A wire network of nine cells at flux 1/12 per square

· · 1 1 ·
· · 2 3 4
5 6 2 7 4
8 8 8 9 ·

Equal digits mark the unit squares of one cell, and thin wires follow the cells' outlines. With f = 1/12 flux quanta per square, bound the lowest eigenvalue λ of (−i d/ds − a)², where a is the vector potential along a wire and junctions are Kirchhoff. In a superconductor, λ sets the Little–Parks shift of Tc.

Bounds are rounded outwards (lower ones down, upper ones up). Percentages come from the printed bounds.

From the picture's lower left corner, the junctions are at A(2, 3), B(3, 3), C(4, 3), D(1, 2), E(2, 2), F(3, 2), G(4, 2), H(0, 1), I(1, 1), J(2, 1), K(3, 1), L(4, 1), M(3, 0). A ring of length P whose flux is δ from an integer costs at least (2πδ/P)². Share out each wire's kinetic energy among rings:

cells enclosed | wires | P | flux | level | share | share×level ≥
1 | AB AC BC | 6 | 1/6 | π²/324 | 1/10 | 0.0030
4 | CG CL GL | 6 | 1/6 | π²/324 | 1/10 | 0.0030
5 | DH DI HI | 4 | 1/12 | π²/576 | 3/10 | 0.0051
3, 4 | BC BF CL FG GL | 8 | 1/4 | π²/256 | 3/10 | 0.0115
5, 6 | DE DH EJ HI IJ | 6 | 1/6 | π²/324 | 1/10 | 0.0030
1, 3, 4 | AB AC BF CL FG GL | 12 | 5/12 | 25π²/5184 | 1/5 | 0.0095
2, 3, 8 | AB AE BC CG EJ FG FK HI HM IJ KM | 14 | 1/2 | π²/196 | 1/10 | 0.0050
2, 5, 8 | AB AE BF DH DI EJ FK HM IJ KM | 14 | 1/2 | π²/196 | 1/10 | 0.0050
2, 6, 8 | AB AE BF DE DI FK HI HM KM | 12 | 1/2 | π²/144 | 1/5 | 0.0137
4, 7, 9 | CG CL FG FK KM LM | 10 | 1/3 | π²/225 | 1/5 | 0.0087
5, 8, 9 | DH DI HM IJ JK KL LM | 12 | 5/12 | 25π²/5184 | 1/10 | 0.0047
6, 8, 9 | DE DI EJ HI HM JK KL LM | 12 | 5/12 | 25π²/5184 | 1/10 | 0.0047
1, 2, 3, 6 | AC AE CG DE DI FG FK IJ JK | 12 | 1/2 | π²/144 | 1/5 | 0.0137
1, 2, 3, 7 | AC AE CG EJ GL JK KL | 10 | 1/2 | π²/100 | 1/5 | 0.0197
3, 4, 7, 9 | BC BF CL FK KM LM | 10 | 5/12 | π²/144 | 1/5 | 0.0137
5, 6, 8, 9 | DE DH EJ HM JK KL LM | 12 | 1/2 | π²/144 | 1/5 | 0.0137
2, 3, 5, 6, 7 | AB AE BC CG DE DH GL HI IJ JK KL | 12 | 1/2 | π²/144 | 1/5 | 0.0137

No wire's shares may exceed 1 in all, and each wire collects share×level from every ring through it. The phase θ is for later.

wire | cells beside it | ℓ | θ = 2πf∫x dy | share used | cost per probability
AB | 1, 2 | 1 | 0 | 9/10 | 0.0030 + 0.0095 + 0.0050 + 0.0050 + 0.0137 + 0.0137 = 0.0499
AC | 1 | 4 | −π/3 | 7/10 | 0.0030 + 0.0095 + 0.0137 + 0.0197 = 0.0459
AE | 2 | 1 | −π/3 | 1 | 0.0050 + 0.0050 + 0.0137 + 0.0137 + 0.0197 + 0.0137 = 0.0708
BC | 1, 3 | 1 | 0 | 9/10 | 0.0030 + 0.0115 + 0.0050 + 0.0137 + 0.0137 = 0.0469
BF | 2, 3 | 1 | −π/2 | 1 | 0.0115 + 0.0095 + 0.0050 + 0.0137 + 0.0137 = 0.0534
CG | 3, 4 | 1 | −2π/3 | 1 | 0.0030 + 0.0050 + 0.0087 + 0.0137 + 0.0197 + 0.0137 = 0.0638
CL | 4 | 4 | −5π/3 | 1 | 0.0030 + 0.0115 + 0.0095 + 0.0087 + 0.0137 = 0.0464
DE | 6 | 1 | 0 | 1 | 0.0030 + 0.0137 + 0.0047 + 0.0137 + 0.0137 + 0.0137 = 0.0625
DH | 5 | 2 | 0 | 1 | 0.0051 + 0.0030 + 0.0050 + 0.0047 + 0.0137 + 0.0137 = 0.0452
DI | 5, 6 | 1 | −π/6 | 1 | 0.0051 + 0.0050 + 0.0137 + 0.0047 + 0.0047 + 0.0137 = 0.0469
EJ | 2, 6 | 1 | −π/3 | 4/5 | 0.0030 + 0.0050 + 0.0050 + 0.0047 + 0.0197 + 0.0137 = 0.0511
FG | 3, 7 | 1 | 0 | 1 | 0.0115 + 0.0095 + 0.0050 + 0.0087 + 0.0137 = 0.0484
FK | 2, 7 | 1 | −π/2 | 1 | 0.0050 + 0.0050 + 0.0137 + 0.0087 + 0.0137 + 0.0137 = 0.0598
GL | 4, 7 | 1 | −2π/3 | 1 | 0.0030 + 0.0115 + 0.0095 + 0.0197 + 0.0137 = 0.0574
HI | 5, 8 | 1 | 0 | 1 | 0.0051 + 0.0030 + 0.0050 + 0.0137 + 0.0047 + 0.0137 = 0.0452
HM | 8 | 4 | 0 | 4/5 | 0.0050 + 0.0050 + 0.0137 + 0.0047 + 0.0047 + 0.0137 = 0.0468
IJ | 6, 8 | 1 | 0 | 4/5 | 0.0030 + 0.0050 + 0.0050 + 0.0047 + 0.0137 + 0.0137 = 0.0451
JK | 2, 8 | 1 | 0 | 1 | 0.0047 + 0.0047 + 0.0137 + 0.0197 + 0.0137 + 0.0137 = 0.0702
KL | 7, 9 | 1 | 0 | 4/5 | 0.0047 + 0.0047 + 0.0197 + 0.0137 + 0.0137 = 0.0565
KM | 8, 9 | 1 | −π/2 | 4/5 | 0.0050 + 0.0050 + 0.0137 + 0.0087 + 0.0137 = 0.0461
LM | 9 | 2 | −2π/3 | 4/5 | 0.0087 + 0.0047 + 0.0047 + 0.0137 + 0.0137 = 0.0455

The cheapest wire bounds the whole, so λ ≥ 0.0451, set by IJ. From above, London's trial state has constant modulus. If its phase winds (0, 0, 0, 0, 0, 0, 0, 0, 0) times around the cells, its loop currents 2πj obey Kirchhoff's equations, with lengths as resistances and winding − flux as the source:

6j₁ − j₂ − j₃ = −1/6
−j₁ + 6j₂ − j₃ − j₆ − j₇ − j₈ = −1/6
−j₁ − j₂ + 4j₃ − j₄ − j₇ = −1/12
−j₃ + 6j₄ − j₇ = −1/6
4j₅ − j₆ − j₈ = −1/12
−j₂ − j₅ + 4j₆ − j₈ = −1/12
−j₂ − j₃ − j₄ + 4j₇ − j₉ = −1/12
−j₂ − j₅ − j₆ + 8j₈ − j₉ = −1/4
−j₇ − j₈ + 4j₉ = −1/12

Thus j ≈ (−0.0603, −0.0952, −0.1002, −0.0613, −0.0566, −0.0757, −0.1007, −0.0676, −0.0629), and Σj×(right side) ≈ 0.08604. Times 4π², over the total length 32, this gives λ ≤ 0.1062. The windings (0, 0, 0, 0, 0, 0, 0, 1, 0) give the next-lowest value, 0.1260.

Solving on each wire gives an exact count. The levels below k² number Σ⌊kℓ/π⌋ plus the negative pivots of the Hermitian matrix with diagonal Σ cot kℓ and off-diagonals −Σexp(iθ)/sin kℓ.

Here every kℓ is below π, so only the pivots count.

k | pivots, A to M | count
0.315 | 6.46, 7.59, 4.98, 7.51, 5.60, 7.20, 4.64, 4.27, 3.60, 1.98, 4.42, 1.58, 0.0045 | 0
0.3151 | 6.46, 7.59, 4.98, 7.51, 5.60, 7.20, 4.63, 4.27, 3.60, 1.98, 4.40, 1.57, −0.0011 | 1

The count gives 0.099225 ≤ λ ≤ 0.099289. The rings reach 45% of that upper bound, and London's exceeds it by 7.0%.

The three methods at this and other fields:

flux f | rings' bound, best shares | λ | London's bound | windings
1/12 | 0.0471 | 0.099225 to 0.099289 | 0.107 | (0, 0, 0, 0, 0, 0, 0, 0, 0)
1/6 | 0.0735 | 0.147 to 0.148 | 0.211 | (0, 1, 0, 0, 0, 0, 0, 1, 0)
1/4 | 0.0649 | 0.170 to 0.171 | 0.236 | (0, 1, 0, 1, 0, 0, 0, 1, 0)
1/3 | 0.0403 | 0.207 to 0.208 | 0.281 | (1, 1, 0, 1, 0, 0, 0, 1, 0)
5/12 | 0.0574 | 0.173 to 0.174 | 0.314 | (1, 1, 0, 1, 1, 0, 1, 1, 0)
1/2 | 0.0858 | 0.159 to 0.160 | 0.332 | (1, 1, 0, 1, 1, 0, 1, 2, 0)